Weighted Anderson clusters for the spin-(3/2, ½, ½, 3/2) Heisenberg orthogonal-dimer chain

Each cell n ∈ ℤ has spins aₙ, bₙ, cₙ and dₙ of lengths 3/2, ½, ½ and 3/2 (ħ = 1), and

H = Σₙ [aₙ·bₙ + aₙ·cₙ + bₙ·dₙ + cₙ·dₙ + 2 (bₙ·cₙ + dₙ·aₙ₊₁)].

Bound the ground-state energy per cell, e, by sharing each coupling among its copies in a finite cluster, equally and then optimally.

Gaps come from the printed, rounded bounds.

If the translates of K add up to H, then e is at least K's lowest level. All bounds are verified and rounded outwards. On the consecutive sites a₁, b₁, c₁, d₁, a₂, b₂, c₂ (written a₁…c₂), equal shares give

K = (1/2) (a₁·b₁ + a₂·b₂ + a₁·c₁ + a₂·c₂) + b₁·d₁ + c₁·d₁ + b₁·c₁ + b₂·c₂ + 2 d₁·a₂.

The lowest sectors of K begin at −10.130 for total spin ½ (29 multiplets), −9.721 for 3/2 (46), −8.682 for 5/2 (45) and −7.222 for 7/2 (32). So e ≥ −10.130.

The lowest multiplet has ⟨a₁·b₁⟩ = −1.11 and ⟨a₂·b₂⟩ = 0.00; ⟨a₁·c₁⟩ = −1.11 and ⟨a₂·c₂⟩ = 0.00; ⟨b₁·c₁⟩ = 0.25 and ⟨b₂·c₂⟩ = −0.75. To first order, moving part of a positive coupling to a copy with a higher mean raises the level. Optimizing and rounding gives

K = 0.25 a₁·b₁ + 0.75 a₂·b₂ + 0.25 a₁·c₁ + 0.75 a₂·c₂ + b₁·d₁ + c₁·d₁ + 1.5 b₁·c₁ + 0.5 b₂·c₂ + 2 d₁·a₂.

The lowest sectors of K begin at −9.328 for total spin ½, −9.719 for 3/2, −9.148 for 5/2 and −7.489 for 7/2. So e ≥ −9.719. This cluster's −9.700 in the table below uses the shares before rounding.

Matrix-product states of bond dimension χ give e ≤ −8.752 (χ = 2), −9.385 (χ = 4), −9.496 (χ = 8), −9.509 (χ = 16) and −9.511 (χ = 32 to 48). For 9 of the 17 clusters tried, picked by their results, the table has the lower bound with equal shares, that level's total spin, and the bound with optimized shares. A gap is the distance to −9.511 as a fraction of |e| ≈ 9.511.

cluster | spins | states | equal shares | total spin | gap | optimized | gap | time
a₁…a₂ | 5 | 256 | −10.259 | ½ | 7.9% | −10.259 | 7.9% | 0.01 s
b₁…c₂ | 6 | 256 | −10 | 0 | 5.1% | −10 | 5.1% | 0.01 s
a₁…b₂ | 6 | 512 | −10.000 | 1 | 5.1% | −9.999 | 5.1% | 0.03 s
c₁…d₂ | 6 | 512 | −10.000 | 1 | 5.1% | −9.999 | 5.1% | 0.03 s
d₁…a₃ | 6 | 1024 | −9.700 | 1 | 2.0% | −9.700 | 2.0% | 0.02 s
a₁…c₂ | 7 | 1024 | −10.130 | ½ | 6.5% | −9.700 | 2.0% | 0.06 s
a₁…d₂ | 8 | 4096 | −10.100 | 0 | 6.2% | −9.699 | 2.0% | 0.4 s
a₁…a₃ | 9 | 16384 | −9.766 | 3/2 | 2.7% | −9.616 | 1.1% | 0.6 s
b₁…c₃ | 10 | 16384 | −9.635 | 1 | 1.3% | −9.591 | 0.84% | 0.6 s

So −9.591 ≤ e ≤ −9.511. The lower bound comes from the row b₁…c₃, whose shares are listed below. The cluster b₁…c₂, which cuts a₁·b₁, a₁·c₁ on the left and b₂·d₂, c₂·d₂ on the right, leaves an optimized gap of 0.489, which is 2.6 times the 0.189 of d₁…a₃, which cuts b₁·d₁, c₁·d₁ on the left and a₃·b₃, a₃·c₃ on the right. On a₁…c₂ optimizing gains 0.430. With the rest kept equal, reweighting aₙ·bₙ and aₙ·cₙ alone recovers 99% of the unrounded gain; bₙ·cₙ alone, 95% (separate gains need not add up).

On b₁…c₃, the rounded shares below, listed from left to right, prove e ≥ −9.591. At the optimum, some state of the lowest level gives all copies of a term one mean. The means are uncertified.

term | copies' means at equal shares | new shares | common mean at the optimum | trial state
aₙ·bₙ | −0.87, −0.97 | 0.72, 0.28 | −0.891 | −0.866
aₙ·cₙ | −0.87, −0.97 | 0.72, 0.28 | −0.891 | −0.866
bₙ·dₙ | −0.97, −0.87 | 0.28, 0.72 | −0.891 | −0.866
cₙ·dₙ | −0.97, −0.87 | 0.28, 0.72 | −0.891 | −0.866
bₙ·cₙ | 0.25, 0.25, 0.25 | 0.11, 1.77, 0.12 | 0.250 | 0.250
dₙ·aₙ₊₁ | −3.23, −3.23 | 1, 1 | −3.264 | −3.274

With coupling J on bₙ·cₙ and dₙ·aₙ₊₁, the cluster a₁…c₂ has these rounded best shares. The upper bounds use χ ≤ 16.

J | equal-share bound | shares of aₙ·bₙ | aₙ·cₙ | bₙ·cₙ | e ≥ | e ≤
0.5 | −5.380 | 0.75, 0.25 | 0.75, 0.25 | 0.25, 0.25 | −5.313 | −5.183
1 | −6.735 | 0.6, 0.4 | 0.6, 0.4 | 0.5, 0.5 | −6.729 | −6.565
3 | −13.929 | 0, 1 | 0, 1 | 2, 1 | −13.500001 | −13.499999
4 | −18.000001 | 0.5, 0.5 | 0.5, 0.5 | 2, 2 | −18.000001 | −17.999999